An electron and a repulsive charge in a spherical cavity with a harmonic potential: Temple and Lehmann bounds

In effective atomic units, H = −½∇² + 1/r + ½r² acts in the 3D continuum region r < 1.5, with ψ = 0 at r = 1.5. Enclose E, the lowest level with ℓ = 1. Levels are counted within that sector.

Bounds, including intermediate ones, are rounded outwards (lower ones down, upper ones up). Gaps and percentages come from the printed numbers.

If E < ρ ≤ E₂, the second level, then (H − E)(H − ρ) ≥ 0. That gives Temple's E ≥ ⟨H⟩ − variance/(ρ − ⟨H⟩) whenever ⟨H⟩ < ρ. Since 1/r + ½r² ≥ 1.5, and the second level without it is at least 13.26, E₂ ≥ 14.76. Rounding down, take ρ = 14.7.

Put r = 1.5x and write the radial function as r f(x). On 0 < x < 1,
  Hf = [−16x f″ − 64f′ + (48 + 81x³)f]/(72x).
The measure is x⁴ dx, and f needs f(1) = 0. The first three basis functions are
  f₁ = 1 − x,  Hf₁ = (14/9)/x − 2/3 + (9/8)x² − (9/8)x³
  f₂ = x − x²,  Hf₂ = −(8/9)/x + 26/9 − (2/3)x + (9/8)x³ − (9/8)x⁴
  f₃ = x² − x³,  Hf₃ = −20/9 + (14/3)x − (2/3)x² + (9/8)x⁴ − (9/8)x⁵
i, j | ⟨fᵢ, fⱼ⟩ | ⟨fᵢ, Hfⱼ⟩ | ⟨Hfᵢ, Hfⱼ⟩
1, 1 | 1/105 | 121/2016 | 2610913/5987520
1, 2 | 1/168 | 473/12096 | 8112887/23950080
2, 2 | 1/252 | 491/16632 | 7705613/22239360
1, 3 | 1/252 | 2279/83160 | 1015255/3459456
2, 3 | 1/360 | 7607/332640 | 35512109/103783680
3, 3 | 1/495 | 41159/2162160 | 1357799/3706560

Alone, f₁ has ⟨H⟩ = 605/96 ≈ 6.302 and variance 6.070. Subtracting 6.070/8.398 ≈ 0.723 gives E ≥ 5.579.
The 2×2 secular equation 19008ε² − 433008ε + 1953545 = 0 has roots 6.1978 and 16.583 (rounded up), so E ≤ 6.1978. Lehmann's vector, which maximizes the Temple bound, is near
  f = 3f₁ − 2f₂ = 3 − 5x + 2x²,
  Hf = (58/9)/x − 70/9 + (4/3)x + (27/8)x² − (45/8)x³ + (9/4)x⁴,
with ⟨H⟩ = 62875/10032 ≈ 6.267 and variance 2.020. Subtracting 2.020/8.433 ≈ 0.240 gives E ≥ 6.027.
The 3×3 secular equation ε³ − 55.8492ε² + 840.946ε − 3288.65 ≈ 0 has roots 6.1373, 15.803 and 33.910 (rounded up), so E ≤ 6.1373. Lehmann's vector is near
  f = 3f₁ + 7f₂ − 7f₃ = 3 + 4x − 14x² + 7x³,
  Hf = −(14/9)/x + 304/9 − (112/3)x + (193/24)x² + (9/2)x³ − (63/4)x⁴ + (63/8)x⁵,
with ⟨H⟩ ≈ 6.1480 and variance 0.1516. Subtracting 0.1516/8.552 ≈ 0.0177 gives E ≥ 6.1303.

More polynomials close the gap, which is given relative to Δ = E₂ − E ≈ 9.07:
functions | Ritz upper | Temple with Ritz's vector | Lehmann lower | gap/Δ | seconds
1 | 6.31 | 5.57 | 5.57 | 0.082 | 0.001
2 | 6.20 | 5.95 | 6.02 | 0.020 | 0.003
3 | 6.1373 | 6.1137 | 6.1306 | 7.4e-4 | 0.003
4 | 6.1358 | 6.1327 | 6.1344 | 1.5e-4 | 0.004
6 | 6.1355432 | 6.1355349 | 6.1355388 | 4.9e-7 | 0.007
8 | 6.1355428745 | 6.1355428666 | 6.1355428706 | 4.3e-10 | 0.01

The lower bound that each floor gives, with three functions (the last is min Hψ/ψ for a polynomial with one node):
floor | ρ | Lehmann
potential's minimum | 14.76 | 6.13080
local energy | 15.2 | 6.13180
At ρ = 14.7, raising the lower bound from 6.1306 to 6.1355428706 closes 74% of the 3-function gap.

Local-energy bounds on the lowest level at four values of ℓ:
ℓ | lower | upper
0 | 4.0774 | 4.0775
1 | 6.1355 | 6.1356
2 | 8.9629 | 8.9630
3 | 12.4095 | 12.4096
So E lies above the lowest level of ℓ = 0, and below every level of ℓ = 2 and 3.